Counting the levels of the Haken exciton potential

In the continuum in three dimensions, H = −½∇² + V(r) in atomic units, with V(r) = −(1 + 0.25(e^(−0.5r) + e^(−r)))/r. For E = −0.01, −0.02 and −0.04, limit the number N(ℓ) of levels below E with angular momentum ℓ, and the total Σ(2ℓ + 1)N(ℓ).

Limits and their constants are rounded outwards to the digits shown (lower ones down, upper ones up), before being turned into whole counts; bounds on q may have an extra margin. The tables' limits and the percentages come from the printed numbers.

In t = ln r, N(ℓ) counts the levels of −d²/dt² − q below −λ², where λ = ℓ + ½ and q = r²(E − V)/0.5. At E = −0.01, q = r(2 − 0.02r + 0.5e^(−0.5r) + 0.5e^(−r)), which peaks at r ≈ 50 and vanishes at 100. As q ≤ 50.01 ≤ 7.5², only ℓ ≤ 6 can count (Hardy). Each nodal interval needs its own share of ∫q₊^p dt, where q₊ = max(q, 0) (Bargmann for p = 1, otherwise Glaser–Martin–Grosse–Thirring):
∫q₊ dt ≈ 101.50, times 1/2, gives N ≤ 50.76/λ
∫q₊² dt ≈ 3343.5, times 3/16, gives N ≤ 627.0/λ³
∫q₊⁴ dt ≈ 5715600, times 945/8192, gives N ≤ 659400/λ⁷
∫√q₊ dt ≈ 22.919, times 2/π, gives N ≤ 14.60, as V is monotonic (Calogero–Cohn)
Solvable wells in t, with y ∝ r^b, give both limits. Morse's c + A(2y − y²) has ⌈(√A − √(λ² − c))/|b| − ½⌉ levels. A negative count means none. Interval arithmetic proves:
(a) Aimed at ℓ = 0, y = r/50 allows q ≥ 50(2y − y²), so N ≥ ⌈6.571 − λ⌉.
(b) Aimed at ℓ = 4, y = r/50 allows q ≤ 0.53 + 50(2y − y²), so N ≤ ⌈6.572 − √(λ² − 0.53)⌉ for λ² > 0.53.
(c) Aimed at ℓ = 0, y = r/59 allows q ≤ 0.21 + 68(2y − y²), so N ≤ ⌈7.747 − √(λ² − 0.21)⌉.
The table has the three integral limits that depend on λ, which are to be rounded down, and the lettered ones, which are to be rounded up. Then come the range that all the limits prove, Calogero and Cohn's included, and the true N from a validated node count.
ℓ | p=1 | p=2 | p=4 | (a) | (b) | (c) | proved | N
0 | 101.6 | 5020 | 84500000 | 6.07 | none | 7.55 | 7–8 | 7
1 | 33.9 | 186 | 38600 | 5.07 | 5.27 | 6.32 | 6 | 6
2 | 20.4 | 40.2 | 1090 | 4.07 | 4.19 | 5.29 | 5 | 5
3 | 14.6 | 14.7 | 103 | 3.07 | 3.15 | 4.28 | 4 | 4
4 | 11.3 | 6.89 | 17.7 | 2.07 | 2.14 | 3.28 | 3 | 3
5 | 9.23 | 3.77 | 4.34 | 1.07 | 1.13 | 2.27 | 2 | 2
6 | 7.81 | 2.29 | 1.35 | 0.07 | 0.12 | 1.27 | 1 | 1
The total, 140, is bracketed by 7 + 18 + 25 + 28 + 27 + 22 + 13 = 140 and 8 + 18 + 25 + 28 + 27 + 22 + 13 = 141. For ℓ ≤ 6, Bargmann alone allows 687, and all the integrals 324. Numerically, as λ rises from ½, N drops at λ ≈ 0.77, 1.67, 2.60, 3.58, 4.57, 5.57 and 6.57. These have Σλ ≈ 25.33 and Σλ³ ≈ 620.4, which are 50% and 99% of their Lieb–Thirring limits, 50.76 and 627.0.

At E = −0.02, q = r(2 − 0.04r + 0.5e^(−0.5r) + 0.5e^(−r)), which peaks at r ≈ 25 and vanishes at 50.0. As q ≤ 25.01 ≤ 5.5², only ℓ ≤ 4 can count. The integrals are about 51.500, 843.15, 358200 and 16.415, so N ≤ 25.76/λ, 158.1/λ³, 41330/λ⁷ and 10.46.
(a) Aimed at ℓ = 0, y = r/25 allows q ≥ 25(2y − y²), so N ≥ ⌈4.500 − λ⌉.
(b) Aimed at ℓ = 3, y = r/25 allows q ≤ 1.01 + 24(2y − y²), so N ≤ ⌈4.399 − √(λ² − 1.01)⌉ for λ² > 1.01.
(c) Aimed at ℓ = 0, y = r/29 allows q ≤ 0.23 + 33(2y − y²), so N ≤ ⌈5.245 − √(λ² − 0.23)⌉.
ℓ | p=1 | p=2 | p=4 | (a) | (b) | (c) | proved | N
0 | 51.6 | 1270 | 5300000 | 4.00 | none | 5.11 | 4–6 | 5
1 | 17.2 | 46.9 | 2420 | 3.00 | 3.29 | 3.83 | 3–4 | 4
2 | 10.4 | 10.2 | 67.8 | 2.00 | 2.11 | 2.80 | 2–3 | 3
3 | 7.36 | 3.69 | 6.43 | 1.00 | 1.05 | 1.78 | 1–2 | 2
4 | 5.73 | 1.74 | 1.11 | 0.00 | 0.02 | 0.78 | 0–1 | 1
The total, 55, is bracketed by 4 + 9 + 10 + 7 = 30 and 6 + 12 + 15 + 14 + 9 = 56.

At E = −0.04, q = r(2 − 0.08r + 0.5e^(−0.5r) + 0.5e^(−r)), which peaks at r ≈ 12 and vanishes at 25.0. As q ≤ 12.52 ≤ 4.5², only ℓ ≤ 3 can count. The integrals are about 26.500, 217.43, 22978 and 11.821, so N ≤ 13.25/λ, 40.77/λ³, 2651/λ⁷ and 7.53.
(a) Aimed at ℓ = 0, y = r/12 allows q ≥ 12(2y − y²), so N ≥ ⌈2.964 − λ⌉.
(b) Aimed at ℓ = 2, y = r/14 allows q ≤ 1.2 + 12(2y − y²), so N ≤ ⌈2.965 − √(λ² − 1.2)⌉ for λ² > 1.2.
(c) Aimed at ℓ = 0, y = r/15 allows q ≤ 0.15 + 18(2y − y²), so N ≤ ⌈3.743 − √(λ² − 0.15)⌉.
ℓ | p=1 | p=2 | p=4 | (a) | (b) | (c) | proved | N
0 | 26.5 | 327 | 340000 | 2.46 | none | 3.43 | 3–4 | 3
1 | 8.84 | 12.1 | 156 | 1.46 | 1.95 | 2.30 | 2 | 2
2 | 5.30 | 2.61 | 4.35 | 0.46 | 0.72 | 1.28 | 1 | 1
3 | 3.79 | 0.96 | 0.42 | −0.54 | −0.35 | 0.27 | 0 | 0
The total, 14, is bracketed by 3 + 6 + 5 = 14 and 4 + 6 + 5 = 15.

Where the rounded working above lands on a short decimal, the bound is taken one unit further out, to allow for the digits not shown.